Raising a 2-RDM bound without knowing the answer: 10 electrons in 9 orbitals of dimethylamine with its N–C3 bond stretched to 3.55 Å

Dimethylamine (C₂H₇N, SMILES CNC, with its heavy atoms numbered from the left), with its N–C3 bond stretched from 1.45 to 3.55 Å. Bond lengths in Å: C1–N 1.45; C1–H6 1.09; N–H7 1.02. We keep 10 electrons in 9 atom-centred combinations of RHF/def2-SVP orbitals, and freeze the other 16. They are 1 = sp(C1→N), 2 = sp(N→C1), 3 = p(N→C3), 4 = sp(C3→N), 5 = sp(N→H7), 6 = s(H7), 7 = sp(C1→H6), 8 = s(H6), 9 = sp(N).

H = Σ h_pq E_pq + ½ Σ (pq|rs)(E_pq E_rs − δ_qr E_ps), where E_pq = a_p†a_q + b_p†b_q, and a and b annihilate up and down electrons. Our bounds are for this finite model, defined by these rounded integrals, with h_pq = h_qp, (pq|rs) = (qp|rs) = (rs|pq) and all others zero. Repulsion integrals under 10 were replaced by their mean field. All energies are in millihartree.
h11 = −3880, h22 = −5033, h33 = −4423, h44 = −1835, h55 = −4937, h66 = −3302, h77 = −3525, h88 = −2757, h99 = −4554, h12 = −470, h13 = 14, h14 = −7, h15 = −91, h16 = −68, h17 = −193, h18 = −83, h19 = −107, h23 = −2, h24 = 6, h25 = −93, h26 = −150, h27 = 33, h28 = −42, h29 = −171, h34 = 62, h35 = 1, h36 = 17, h37 = −3, h38 = −1, h39 = −41, h45 = 6, h46 = −11, h47 = 6, h48 = −2, h49 = −8, h56 = −387, h57 = 72, h58 = −3, h59 = −80, h67 = 1, h68 = −33, h69 = −144, h78 = −411, h79 = −27, h89 = −1
(11|11) = 776, (11|22) = 524, (11|33) = 385, (11|44) = 150, (11|55) = 393, (11|66) = 276, (11|77) = 641, (11|88) = 375, (11|99) = 359, (22|22) = 949, (22|33) = 667, (22|44) = 170, (22|55) = 747, (22|66) = 400, (22|77) = 387, (22|88) = 270, (22|99) = 640, (33|33) = 645, (33|44) = 186, (33|55) = 672, (33|66) = 391, (33|77) = 307, (33|88) = 233, (33|99) = 605, (44|44) = 544, (44|55) = 170, (44|66) = 146, (44|77) = 143, (44|88) = 136, (44|99) = 179, (55|55) = 959, (55|66) = 533, (55|77) = 303, (55|88) = 223, (55|99) = 644, (66|66) = 785, (66|77) = 228, (66|88) = 170, (66|99) = 366, (77|77) = 800, (77|88) = 498, (77|99) = 293, (88|88) = 805, (88|99) = 236, (99|99) = 766
(12|12) = 17, (17|17) = 64, (23|23) = 64, (25|25) = 69, (29|29) = 51, (35|35) = 66, (39|39) = 75, (56|56) = 19, (59|59) = 52, (69|69) = 11, (78|78) = 17
(11|12) = 26, (11|15) = −16, (11|16) = −11, (11|17) = 28, (11|18) = 17, (11|19) = −40, (11|25) = 20, (11|26) = 16, (11|29) = 26, (11|59) = −28, (11|78) = −22, (22|12) = 18, (22|17) = 27, (22|18) = 13, (22|25) = 26, (22|26) = 26, (22|27) = −20, (22|29) = 42, (22|34) = −21, (22|56) = −23, (22|59) = −36, (22|69) = 23, (33|15) = 12, (33|17) = 17, (33|18) = 10, (33|19) = 14, (33|26) = 15, (33|27) = −14, (33|29) = 15, (33|34) = −18, (33|39) = 10, (33|56) = −10, (33|59) = 15, (33|69) = 15, (44|34) = −14, (44|39) = 16, (55|12) = −11, (55|15) = 22, (55|17) = 11, (55|18) = 12, (55|19) = 20, (55|25) = 28, (55|26) = 10, (55|27) = −22, (55|29) = −34, (55|34) = −22, (55|59) = 41, (66|15) = 13, (66|25) = 21, (66|26) = −16, (66|27) = −12, (66|29) = −27, (66|36) = −13, (66|56) = 37, (66|59) = 26, (66|69) = −44, (77|15) = −20, (77|17) = 30, (77|19) = −28, (77|26) = 13, (77|27) = 11, (77|29) = 25, (77|59) = −23, (77|67) = 10, (77|79) = −19, (88|15) = −13, (88|17) = 23, (88|18) = −20, (88|29) = 20, (88|59) = −17, (88|78) = 32, (88|79) = −11, (99|12) = −11, (99|15) = 17, (99|17) = 24, (99|19) = 31, (99|23) = −10, (99|25) = −56, (99|26) = 22, (99|27) = −12, (99|29) = 13, (99|34) = −17, (99|35) = −10, (99|56) = −22, (99|59) = 10, (99|69) = 33
(17|25) = −11, (17|29) = 11, (19|25) = −10, (23|35) = 28, (23|39) = 34, (25|29) = −16, (25|59) = −15, (25|69) = −10, (29|59) = −34, (29|69) = 11, (35|39) = 34

We want a good lower bound on the energy E of the lowest singlet, and will compare with a trial state only at the end. The variational 2-RDM (two-electron reduced density matrix) lower bound, or bootstrap, is a semidefinite program. Its unknowns are the one- and two-body moments (expectation values), and it minimizes ⟨H⟩ under conditions that the true state meets. The moments that it finds, the minimizer, need not be those of any state. They can be taken real, and averaged over spin rotations. We start with the sum rules ⟨N⟩ = 10, ⟨E_pq N⟩ = 10⟨E_pq⟩ and ⟨S²⟩ = 0, and with ⟨O†O⟩ ≥ 0 for every O that removes two electrons (the P condition), adds two (Q) or moves one (G). At each step we try further conditions, going on to larger ones, up to a limit, if none gains much. We shortlist them by their results, and from that list keep the cheapest that gains at least half as much as the best.

For orbital 1, say, α1 = a1†a1, β1 = b1†b1, α1′ = 1 − α1, n1 = E11, m1 = 2 − n1, q1 = n1 − 1, S1 is its spin, and z1 and s1 project on zero and single occupation. Numbers are computed in floating point unless they are called proved. Proved bounds are rounded outwards. Unproved energies and gains can be off by 1 in their last digit, as we round them so that they add up. Working uses the printed numbers, an expectation value given without working uses the unrounded moments, and a 0 may be a small number rounded.

Step 1. P, Q and G give −24281.079. We show a few of the moments, rounded, in units of 10⁻⁴.
moment | meaning | minimizer
q5 | excess electrons in sp(N→H7) | 1876
q6 | excess electrons in s(H7) | −1867
q2 | excess electrons in sp(N→C1) | 1226
q1q2 | excess electrons in sp(C1→N) times excess electrons in sp(N→C1) | −4139
q5q6 | excess electrons in sp(N→H7) times excess electrons in s(H7) | −4131
q7q8 | excess electrons in sp(C1→H6) times excess electrons in s(H6) | −4044
S3·S4 | spin correlation of p(N→C3) and sp(C3→N) | −7052
S1·S2 | spin correlation of sp(C1→N) and sp(N→C1) | −4358
S7·S8 | spin correlation of sp(C1→H6) and s(H6) | −4302
E21 | an electron from sp(C1→N) to sp(N→C1) | 9634
E87 | an electron from sp(C1→H6) to s(H6) | 9626
E65 | an electron from sp(N→H7) to s(H7) | 9453

Erdahl's T1 condition is ⟨O†O + OO†⟩ ≥ 0 for any sum O of products of three annihilators. The three-body terms cancel. T2 is like T1, but for products of a creator followed by two annihilators. The negative eigenvalues of the whole T1 matrix, over spin orbitals, add up to −3797 in those units, with most weight on products of the orbitals 356 (4%), 123 (4%), 456 (3%) and 478 (3%). Those of T2 add up to −19735, led by 3†34 (1%), 4†34 (1%), 4†56 (1%) and 3†56 (1%).

To find the numbered tests, we scan thousands of simple inequalities at the minimizer, and pick a few that it breaks, favouring short ones with a large estimated gain.

T2′ extends T2 by letting each of its two squares add its own single annihilators, on any of the same orbitals, to O.
(1) This tests the spins and occupations of sp(C1→N), sp(N→C1) and p(N→C3) with the T2′ operators u = E32a1, v = E31a2 and w = q9a2, writing (u,v) for ⟨u†v + vu†⟩.
(u,u) = ⟨½ + ½ q1q2 − ½ q1q3 − ½ q2q3 − 2 S2·S3⟩ = 5000 + ½(−4139) − ½(31) − ½(−35) − 2(433) = 2066.5
(v,v) = ⟨½ + ½ q1q2 − ½ q1q3 − ½ q2q3 − 2 S1·S3⟩ = 5000 + ½(−4139) − ½(31) − ½(−35) − 2(−442) = 3816.5
(w,w) = ⟨1 − m9 + 2 z9⟩ = 10000 − 301 + 2(53) = 9805
(u,v) = ⟨−¼ − ¼ q1q2 + ¼ q1q3 + ¼ q2q3 − S1·S2 + S1·S3 + S2·S3⟩ = −2500 − ¼(−4139) + ¼(31) + ¼(−35) − (−4358) + (−442) + 433 ≈ 2883
(u,w) = ⟨−½ E31 + ½ E31m9⟩ = −½(−299) + ½(8) = 153.5
(v,w) = ⟨E31 − E31m9⟩ = −299 − 8 = −307
For O = 20u − 15v − w, (O,O) = 400(2066.5) + 225(3816.5) + 9805 − 600(2883) − 40(153.5) + 30(−307) = −50032.5, which is impossible.

(2) This tests the spins and occupations of sp(C1→N), sp(N→C1) and sp(C3→N) with the T2 operators u = b2†a1a2, v = b4†a1a4 and w = b8†a1a8.
(u,u) = ⟨α1α2β2′ + α1′α2′β2⟩ = ⟨½ s2 + ⅔ S1·S2⟩ = ½(5834) + ⅔(−4358) ≈ 11.7
(v,v) = ⟨α1α4β4′ + α1′α4′β4⟩ = ⟨½ s4 + ⅔ S1·S4⟩ = ½(9642) + ⅔(422) ≈ 5102
(w,w) = ⟨α1α8β8′ + α1′α8′β8⟩ = ⟨½ s8 + ⅔ S1·S8⟩ = ½(5884) + ⅔(−185) ≈ 2819
(u,v) = ⟨−a2†b4†b2a4⟩ = ⟨⅔ S2·S4⟩ = ⅔(−456) = −304
(u,w) = ⟨−a2†b8†b2a8⟩ = ⟨⅔ S2·S8⟩ = ⅔(185) ≈ 123
(v,w) = ⟨−a4†b8†b4a8⟩ = ⟨⅔ S4·S8⟩ = ⅔(62) ≈ 41
For O = 19u + v − w, (O,O) = 361(11.7) + 5102 + 2819 + 38(−304) − 38(123) − 2(41) ≈ −4163, which is impossible.

Braces limit O to some orbitals. Three sets in braces give the orbitals for each of O's three factors. Doublet or quartet limits O to that spin. We can ask that a few orbitals have a positive reduced density matrix, with only the electron numbers and spins that the other orbitals can complete. Its higher moments are new unknowns, shared with any other condition on those orbitals.
A condition's cost is its number of Lagrange multipliers: one for an equation or inequality, and r(r + 1)/2 for each spin block with r rows, which makes 10044 for P, Q and G. Its least eigenvalue is that of its matrix at the current minimizer, in the moments' units, with a row for each distinct product of operators. Its gain is the rise in the bound when we add it and solve again. A density matrix has a row for each allowed state. Higher moments are chosen to make the least eigenvalue as large as possible, even where kept conditions share them.
To search for good orbitals for a type of condition, we estimate the gains of many choices, solve with up to three of the most promising, and list the best. Other candidates may just take the orbitals of a numbered test. In all we solve with 13 conditions, and list 8.
condition | cost | least eigenvalue | gain
(2) with any coefficients | 6 | −12 | 0.170
T1 on {1,2,3} | 37 | −28 | 0.131
T2′ on {1,2} | 81 | 3.6 | 0.000
density matrix of {1,2,3} | 105 | −3.6 | 0.581
T2′ on {3,9}†{2}{1,9} | 146 | −36 | 0.240
T2 on {2,4,8}†{1}{2,4,8} | 216 | −13 | 0.192
T2 on {1,2}†{1,3,4}{2,3,4} | 484 | −49 | 0.631
doublet T1 on {1,2,3}{1,4,9}{2,4,9} | 528 | −52 | 0.905
We keep the density matrix of {1,2,3}, and the bound rises to −24280.498.

Step 2. From here on we mostly pick moments that have changed a lot, or that a test below depends on.
moment | meaning | last minimizer | minimizer
S1·S4 | spin correlation of sp(C1→N) and sp(C3→N) | 422 | 317
S2·S3 | spin correlation of sp(N→C1) and p(N→C3) | 433 | 312
S3·S6 | spin correlation of p(N→C3) and s(H7) | −449 | −434
E52 | an electron from sp(N→C1) to sp(N→H7) | 180 | 199
E64E35 | electrons from sp(C3→N) to s(H7) and from sp(N→H7) to p(N→C3) | −1752 | −1793

The negative eigenvalues of T1 add up to −3951, led by 356 (4%), 456 (3%), 123 (3%) and 478 (3%). Those of T2 add up to −20543, led by 3†34 (1%), 4†56 (1%), 3†56 (1%) and 4†34 (1%).

(3) This tests the amplitude for moving an electron from s(H7) to sp(C1→H6) with the T2 operators u = a3†a5a6, v = a3†a5a7 and w = b3†b5a6.
(u,u) = ⟨α3′α5α6 + α3α5′α6′⟩ = ⟨¼ − ¼ q3q5 − ¼ q3q6 + ¼ q5q6 − ⅓ S3·S5 − ⅓ S3·S6 + ⅓ S5·S6⟩ = 45
(v,v) = ⟨α3′α5α7 + α3α5′α7′⟩ = ⟨¼ − ¼ q3q5 − ¼ q3q7 + ¼ q5q7 − ⅓ S3·S5 − ⅓ S3·S7 + ⅓ S5·S7⟩ = 2355
(w,w) = ⟨β3′β5α6 + β3β5′α6′⟩ = ⟨¼ − ¼ q3q5 − ¼ q3q6 + ¼ q5q6 − ⅓ S3·S5 + ⅓ S3·S6 − ⅓ S5·S6⟩ = 2601
(u,v) = ⟨−a7†a6α3 + a7†a6α5⟩ = ⟨−⅙ E76q3 + ⅙ E76q5 + ⅙ E36E73 − ⅙ E56E75⟩ = 257
(u,w) = ⟨a3†b5†b3a5⟩ = ⟨−⅔ S3·S5⟩ = −293
(v,w) = 0
For O = 9u − v + w, (O,O) = 81(45) + 2355 + 2601 − 18(257) + 18(−293) − 2(0) = −1299, which is impossible.

(4) This tests the amplitude for moving two electrons from sp(C3→N) and sp(N→H7) to p(N→C3) and s(H7) with the T2 operators u = E64a4, v = E53a4 and w = E64a3.
(u,u) = ⟨½ − ½ s4 − ½ q4q6⟩ = 202
(v,v) = ⟨½ + ½ q3q4 − ½ q3q5 − ½ q4q5 − 2 S3·S5⟩ = 3928
(w,w) = ⟨½ + ½ q3q4 − ½ q3q6 − ½ q4q6 − 2 S4·S6⟩ = 4022
(u,v) = ⟨½ E64E35⟩ = −897
(u,w) = ⟨−½ E43 + ½ E43n4 − ½ E43q6 − ½ E63E46⟩ = 268
(v,w) = ⟨−½ E65 − ½ E35E63 − ½ E45E64⟩ = 15
For O = 18u + 4v − w, (O,O) = 324(202) + 16(3928) + 4022 + 144(−897) − 36(268) − 8(15) = −6618, which is impossible.

We solve with 12 conditions, and list 7.
condition | cost | least eigenvalue | gain
(3) with any coefficients | 6 | −15 | 0.081
T2 on {5,6}†{4}{3,4} | 24 | −23 | 0.212
T2 on {1,5,6,8}†{4}{3,4,5} | 246 | −25 | 0.284
T2′ on {3,5,6} | 606 | −25 | 0.053
T1 on {3,5,6,7,9} | 875 | −44 | 0.840
density matrix of {3,5,6,7} | 945 | −1.0 | 0.867
doublet T1 on {5,6}{3,4,6,9}{3,4,6,7,9} | 946 | −51 | 1.110
We keep T1 on {3,5,6,7,9}, and the bound rises to −24279.658.

Step 3.
moment | meaning | last minimizer | minimizer
S3·S5 | spin correlation of p(N→C3) and sp(N→H7) | 440 | 368
S4·S5 | spin correlation of sp(C3→N) and sp(N→H7) | −462 | −397
E52 | an electron from sp(N→C1) to sp(N→H7) | 199 | 208
E23E42 | electrons from p(N→C3) to sp(N→C1) and from sp(N→C1) to sp(C3→N) | −2188 | −2197
E41E23 | electrons from sp(C1→N) to sp(C3→N) and from p(N→C3) to sp(N→C1) | −1917 | −1929

The negative eigenvalues of T1 add up to −3913, led by 123 (3%), 356 (3%), 478 (3%) and 456 (3%). Those of T2 add up to −20577, led by 3†34 (1%), 4†34 (1%), 4†12 (1%) and 4†56 (1%).

(5) This tests the amplitude for moving two electrons from sp(C1→N) and p(N→C3) to sp(N→C1) and sp(C3→N) with the T2 operators u = b1†a4b4, v = a2†a3a4, w = b2†b3a4 and x = b2†a4b4.
(u,u) = ⟨β1′α4β4 + β1α4′β4′⟩ = ⟨½ − ½ s4 − ½ q1q4⟩ = 210
(v,v) = ⟨α2′α3α4 + α2α3′α4′⟩ = ⟨¼ − ¼ q2q3 − ¼ q2q4 + ¼ q3q4 − ⅓ S2·S3 − ⅓ S2·S4 + ⅓ S3·S4⟩ = 73
(w,w) = ⟨β2′β3α4 + β2β3′α4′⟩ = ⟨¼ − ¼ q2q3 − ¼ q2q4 + ¼ q3q4 − ⅓ S2·S3 + ⅓ S2·S4 − ⅓ S3·S4⟩ = 4533
(x,x) = ⟨β2′α4β4 + β2α4′β4′⟩ = ⟨½ − ½ s4 − ½ q2q4⟩ = 155
(u,v) = ⟨−a2†b4†b1a3⟩ = ⟨−⅙ E21E43 − ⅓ E41E23⟩ = −32
(u,w) = ⟨b2†b4†b3b1⟩ = ⟨⅙ E21E43 − ⅙ E41E23⟩ = 996
(u,x) = ⟨b2†b1 − b2†b1α4 − b2†b1β4⟩ = ⟨−½ E21q4⟩ = 6
(v,w) = ⟨a2†b3†b2a3⟩ = ⟨−⅔ S2·S3⟩ = −206
(v,x) = ⟨−a2†b4†b2a3⟩ = ⟨−⅙ E43 − ⅙ E43q2 − ⅓ E23E42⟩ = 3
(w,x) = ⟨b4†b3β2 − b4†b3α4⟩ = ⟨⅙ E43 − ½ E43n4 + ⅙ E43q2 − ⅙ E23E42⟩ = 185
For O = 4u − v − w + x, (O,O) = 16(210) + 73 + 4533 + 155 − 8(−32) − 8(996) + 8(6) + 2(−206) − 2(3) − 2(185) = −331, which is impossible.

We solve with 12 conditions, and list 7.
condition | cost | least eigenvalue | gain
T2 on {1,2}†{4}{3,4} | 24 | −20 | 0.173
T2′ on {1,2} | 81 | 3.9 | 0.000
T2 on {1,2,3,8}†{4}{3,4,6} | 246 | −25 | 0.233
T1 on {1,2,5,6,9} | 875 | −28 | 0.756
density matrix of {1,2,5,9} | 945 | −0.73 | 1.116
doublet T1 on {5,6}{3,4,6,9}{3,4,6,7,9} | 946 | −33 | 0.384
doublet T1 on {1,3,4}{3,4,6}{2,4,5,8} | 1378 | −38 | 0.556
We keep T1 on {1,2,5,6,9}, and the bound rises to −24278.902.

Step 4.
moment | meaning | last minimizer | minimizer
m9 | holes in sp(N) | 300 | 274
q3 | excess electrons in p(N→C3) | 152 | 132
s4 | sp(C3→N) singly occupied | 9632 | 9639
E65 | an electron from sp(N→H7) to s(H7) | 9459 | 9464
E43n4 | an electron from p(N→C3) to sp(C3→N), times electrons in sp(C3→N) | 1822 | 1795

The negative eigenvalues of T1 add up to −3499, led by 478 (4%), 123 (4%), 356 (3%) and 378 (3%). Those of T2 add up to −18130, led by 3†34 (1%), 4†34 (1%), 4†12 (1%) and 4†56 (1%).

(6) This tests the amplitude for moving two electrons from sp(C3→N) and sp(N→H7) to p(N→C3) and s(H7) with the T2 operators u = b6†a4b4, v = b5†a4b4, w = b5†b3a4 and x = a5†a3a4.
(u,u) = ⟨α4β4β6′ + α4′β4′β6⟩ = ⟨½ − ½ s4 − ½ q4q6⟩ = 199
(v,v) = ⟨α4β4β5′ + α4′β4′β5⟩ = ⟨½ − ½ s4 − ½ q4q5⟩ = 155
(w,w) = ⟨β3α4β5′ + β3′α4′β5⟩ = ⟨¼ + ¼ q3q4 − ¼ q3q5 − ¼ q4q5 − ⅓ S3·S4 − ⅓ S3·S5 + ⅓ S4·S5⟩ = 4509
(x,x) = ⟨α3α4α5′ + α3′α4′α5⟩ = ⟨¼ + ¼ q3q4 − ¼ q3q5 − ¼ q4q5 + ⅓ S3·S4 − ⅓ S3·S5 − ⅓ S4·S5⟩ = 59
(u,v) = ⟨b6†b5 − b6†b5α4 − b6†b5β4⟩ = ⟨−½ E65q4⟩ = 4
(u,w) = ⟨b3†b6†b5b4⟩ = ⟨⅙ E34E65 − ⅙ E64E35⟩ = 943
(u,x) = ⟨−a3†b6†b4a5⟩ = ⟨−⅙ E34E65 − ⅓ E64E35⟩ = −44
(v,w) = ⟨−b4†b3α4 + b4†b3β5⟩ = ⟨⅙ E43 − ½ E43n4 + ⅙ E43q5 − ⅙ E53E45⟩ = 252
(v,x) = ⟨−a5†b4†b5a3⟩ = ⟨−⅙ E43 − ⅙ E43q5 − ⅓ E53E45⟩ = 0
(w,x) = ⟨a3†b5†b3a5⟩ = ⟨−⅔ S3·S5⟩ = −244
For O = 13u + 4v − 3w − 2x, (O,O) = 169(199) + 16(155) + 9(4509) + 4(59) + 104(4) − 78(943) − 52(−44) − 24(252) − 16(0) + 12(−244) = −2898, which is impossible.

(7) This tests the amplitude for moving two electrons from sp(C1→N) and p(N→C3) to sp(N→C1) and sp(C3→N) with the T2 operators u = E14a4, v = E23a4, w = E24a4 and x = E74a4.
(u,u) = ⟨½ − ½ s4 − ½ q1q4⟩ = 205
(v,v) = ⟨½ − ½ q2q3 − ½ q2q4 + ½ q3q4 − 2 S2·S3⟩ = 4220
(w,w) = ⟨½ − ½ s4 − ½ q2q4⟩ = 154
(x,x) = ⟨½ − ½ s4 − ½ q4q7⟩ = 171
(u,v) = ⟨½ E41E23⟩ = −955
(u,w) = ⟨−½ E21q4⟩ = 8
(u,x) = ⟨−½ E71q4⟩ = −15
(v,w) = ⟨½ E43n4 + ½ E23E42⟩ = −192
(v,x) = ⟨½ E32E74⟩ = −43
(w,x) = ⟨−½ E72q4⟩ = 26
For O = 9u + 2v + 2w + x, (O,O) = 81(205) + 4(4220) + 4(154) + 171 + 36(−955) + 36(8) + 18(−15) + 8(−192) + 4(−43) + 4(26) = −1694, which is impossible.

We solve with 10 conditions, and list 7.
condition | cost | least eigenvalue | gain
(7) alone | 1 | – | 0.112
(7) with any coefficients | 10 | −20 | 0.123
(6) with any coefficients | 10 | −14 | 0.083
density matrix of {3,5,6,7} | 945 | −0.28 | 0.408
density matrix of {1,2,5,9} | 945 | −0.46 | 0.531
doublet T1 on {3,4}{3,4,5,6}{1,3,5,7,9} | 1326 | −46 | 0.886
T2 on {1,2,4,5,6,7}†{3,4}{2,3,4} | 1347 | −27 | 0.335
We keep the density matrix of {1,2,5,9}, and the bound rises to −24278.371.

Step 5.
moment | meaning | last minimizer | minimizer
S2·S4 | spin correlation of sp(N→C1) and sp(C3→N) | −334 | −349
S6·S7 | spin correlation of s(H7) and sp(C1→H6) | 19 | 27
E65 | an electron from sp(N→H7) to s(H7) | 9464 | 9468
E21q4 | an electron from sp(C1→N) to sp(N→C1), times excess electrons in sp(C3→N) | −16 | −4
E43q1 | an electron from p(N→C3) to sp(C3→N), times excess electrons in sp(C1→N) | −667 | −727

The negative eigenvalues of T1 add up to −3229, led by 478 (4%), 356 (4%), 123 (4%) and 456 (3%). Those of T2 add up to −16491, led by 3†34 (1%), 4†34 (1%), 3†44 (1%) and 4†56 (1%).

(8) This tests the amplitude for moving two electrons from sp(C1→N) and p(N→C3) to sp(N→C1) and sp(C3→N) with the T2 operators u = b1†a4b4, v = b2†b3a4 and w = b2†a4b4.
(u,u) = ⟨β1′α4β4 + β1α4′β4′⟩ = ⟨½ − ½ s4 − ½ q1q4⟩ = 207
(v,v) = ⟨β2′β3α4 + β2β3′α4′⟩ = ⟨¼ − ¼ q2q3 − ¼ q2q4 + ¼ q3q4 − ⅓ S2·S3 + ⅓ S2·S4 − ⅓ S3·S4⟩ = 4543
(w,w) = ⟨β2′α4β4 + β2α4′β4′⟩ = ⟨½ − ½ s4 − ½ q2q4⟩ = 154
(u,v) = ⟨b2†b4†b3b1⟩ = ⟨⅙ E21E43 − ⅙ E41E23⟩ = 988
(u,w) = ⟨b2†b1 − b2†b1α4 − b2†b1β4⟩ = ⟨−½ E21q4⟩ = 2
(v,w) = ⟨b4†b3β2 − b4†b3α4⟩ = ⟨⅙ E43 − ½ E43n4 + ⅙ E43q2 − ⅙ E23E42⟩ = 195
For O = 9u − 2v + 2w, (O,O) = 81(207) + 4(4543) + 4(154) − 36(988) + 36(2) − 8(195) = −1501, which is impossible.

(9) This tests the amplitude for moving two electrons from sp(C1→N) and p(N→C3) to sp(N→C1) and sp(C3→N) with the T2 operators u = E14a4, v = E23a4, w = E74a4 and x = E14a3.
(u,u) = ⟨½ − ½ s4 − ½ q1q4⟩ = 207
(v,v) = ⟨½ − ½ q2q3 − ½ q2q4 + ½ q3q4 − 2 S2·S3⟩ = 4197
(w,w) = ⟨½ − ½ s4 − ½ q4q7⟩ = 172
(x,x) = ⟨½ − ½ q1q3 − ½ q1q4 + ½ q3q4 − 2 S1·S4⟩ = 4210
(u,v) = ⟨½ E41E23⟩ = −954
(u,w) = ⟨−½ E71q4⟩ = −14
(u,x) = ⟨−½ E43 + ½ E43n4 − ½ E43q1 − ½ E13E41⟩ = 186
(v,w) = ⟨½ E32E74⟩ = −47
(v,x) = ⟨−½ E21 − ½ E31E23 − ½ E41E24⟩ = 20
(w,x) = ⟨−½ E31E74 − ½ E71E34⟩ = −67
For O = 19u + 4v + 2w − x, (O,O) = 361(207) + 16(4197) + 4(172) + 4210 + 152(−954) + 76(−14) − 38(186) + 16(−47) − 8(20) − 4(−67) = −7007, which is impossible.

We solve with 10 conditions, and list 7.
condition | cost | least eigenvalue | gain
(9) with any coefficients | 10 | −20 | 0.131
T2 on {1,2}†{4}{3,4} | 24 | −23 | 0.154
T2′ on {3,4,9} | 606 | −14 | 0.053
density matrix of {1,2,3,4} | 945 | −0.85 | 0.379
doublet T1 on {3,4}{3,4,5,6}{1,3,5,7,9} | 1326 | −45 | 0.929
doublet T1 on {4,6}{1,3,4,6}{1,2,3,4,5,8,9} | 2211 | −46 | 1.022
T2 on {1,2,3,4,5,6,7}†{4}{1,2,3,4,6} | 2422 | −60 | 0.693
We keep doublet T1 on {3,4}{3,4,5,6}{1,3,5,7,9}, and the bound rises to −24277.442.

Step 6.
moment | meaning | last minimizer | minimizer
S3·S6 | spin correlation of p(N→C3) and s(H7) | −394 | −356
S4·S6 | spin correlation of sp(C3→N) and s(H7) | 375 | 315
E21 | an electron from sp(C1→N) to sp(N→C1) | 9634 | 9637
E43n4 | an electron from p(N→C3) to sp(C3→N), times electrons in sp(C3→N) | 1804 | 1789
E65q4 | an electron from sp(N→H7) to s(H7), times excess electrons in sp(C3→N) | 0 | 17

The negative eigenvalues of T1 add up to −2897, led by 478 (4%), 123 (4%), 378 (3%) and 278 (3%). Those of T2 add up to −15190, led by 4†12 (1%), 3†12 (1%), 1†78 (1%) and 3†34 (1%).

(10) This tests the amplitude for moving two electrons from sp(C3→N) and sp(N→H7) to p(N→C3) and s(H7) with the T2 operators u = E64a4, v = E54a4, w = E53a4 and x = E63a4.
(u,u) = ⟨½ − ½ s4 − ½ q4q6⟩ = 207
(v,v) = ⟨½ − ½ s4 − ½ q4q5⟩ = 156
(w,w) = ⟨½ + ½ q3q4 − ½ q3q5 − ½ q4q5 − 2 S3·S5⟩ = 4168
(x,x) = ⟨½ + ½ q3q4 − ½ q3q6 − ½ q4q6 − 2 S3·S6⟩ = 5547
(u,v) = ⟨−½ E65q4⟩ = −8
(u,w) = ⟨½ E64E35⟩ = −886
(u,x) = ⟨½ E43n4 + ½ E63E46⟩ = 223
(v,w) = ⟨½ E43n4 + ½ E53E45⟩ = −253
(v,x) = ⟨½ E63E45⟩ = −830
(w,x) = ⟨½ E65 − ½ E65q4 + E35E63⟩ = 104
For O = 12u + 10v + 3w + x, (O,O) = 144(207) + 100(156) + 9(4168) + 5547 + 240(−8) + 72(−886) + 24(223) + 60(−253) + 20(−830) + 6(104) = −3049, which is impossible.

We solve with 13 conditions, and list 8.
condition | cost | least eigenvalue | gain
(10) with any coefficients | 10 | −13 | 0.022
T2 on {5,6}†{4}{3,4} | 24 | −14 | 0.030
T2′ on {4,8,9} | 606 | −5.7 | 0.012
density matrix of {1,5,7,8} | 945 | −0.35 | 0.453
doublet T1 on {3,4,6}{2,4,5,6}{1,2,3,5,6,8} | 3081 | −30 | 0.364
T1 on {1,2,3,5,7,8,9} | 6958 | −32 | 1.881
doublet T1 on {1,3,6,7}{2,3,5,8}{2,3,5,6,7,8,9} | 7626 | −30 | 1.794
T2′ on {1,3,4,5,6,8,9}†{2,3,4}{1,2,3,4} | 8284 | −37 | 0.444
We keep T1 on {1,2,3,5,7,8,9}, and the bound rises to −24275.561.

Step 7.
moment | meaning | last minimizer | minimizer
S1·S7 | spin correlation of sp(C1→N) and sp(C1→H6) | 196 | 159
S2·S8 | spin correlation of sp(N→C1) and s(H6) | 195 | 158
S4·S7 | spin correlation of sp(C3→N) and sp(C1→H6) | −40 | −65
E21 | an electron from sp(C1→N) to sp(N→C1) | 9637 | 9650
E87 | an electron from sp(C1→H6) to s(H6) | 9626 | 9632

The negative eigenvalues of T1 add up to −2152, led by 478 (5%), 378 (4%), 356 (3%) and 124 (3%). Those of T2 add up to −10720, led by 4†12 (1%), 4†34 (1%), 3†34 (1%) and 4†56 (1%).

We solve with 7 conditions, and list 5.
condition | cost | least eigenvalue | gain
density matrix of {1,2,3,4} | 945 | −0.89 | 0.279
T2 on {1,2,3,4,5,6}†{2,4}{1,3,4} | 2676 | −39 | 0.231
T2′ on {1,2,3,5,9} | 10455 | −23 | 0.593
T1 on {1,2,3,4,5,6,8,9} | 15792 | −51 | 2.251
quartet T2 on {1,2,3,5,6,8,9}†{1,3,4,5,6,7,8}{2,3,4,5,6,7,8} | 19306 | −36 | 1.434
We keep T1 on {1,2,3,4,5,6,8,9}, and the bound rises to −24273.310.

We stop here, at our limit of seven steps.

How much is still missing? The bound has risen by 7.769, while the sum of T2's negative eigenvalues, in units of 10⁻³, has gone from −1973 to −597. But that sum can't see what T2 itself misses, so a small one doesn't mean a small gap. To know, we need an upper bound.
A configuration lists the number of electrons in each orbital. The upper bound comes from a trial state, here the lowest singlet eigenvector, at −24266.898. Its main configurations, with their weights rounded down, are 111111112 18.0%, 111120112 9.9%, 021111112 8.5%, 111111202 8.0%, 111111022 4.7%, 201111112 4.5%. So the gap was 14.181 and is now 6.412, with 55% of it closed.

These seven additions cost 26876. Leaving out each addition in turn would lose 0.000, 0.001, 0.000, 0.042, 0.052, 1.507 and 2.251. So T1 on {1,2,5,6,9}, for one, could now be dropped. For comparison, P, Q and G would leave 5.014 with all of T1 at a cost of 32490, or 0.261 with all of T2′ at a cost of 332028.

For the conditions that we kept, the Lagrange multipliers write H as a constant plus terms with nonnegative expectation values (a sum-of-squares certificate, too long to print). Rounding them and the trial state, checking in exact arithmetic and rounding the result outwards proves −24273.310 ≤ E ≤ −24266.897.
Evaluating the certificate in the trial state shows where the remaining gap is, rounded so as to add up: 0.075 in P, 0.862 in Q, 2.152 in G, 0.005 in the density matrix of {1,2,3}, 0.015 in T1 on {3,5,6,7,9}, 0.139 in the density matrix of {1,2,5,9}, 0.195 in doublet T1 on {3,4}{3,4,5,6}{1,3,5,7,9}, 0.859 in T1 on {1,2,3,5,7,8,9} and 2.110 in T1 on {1,2,3,4,5,6,8,9}. The other condition has under 0.001.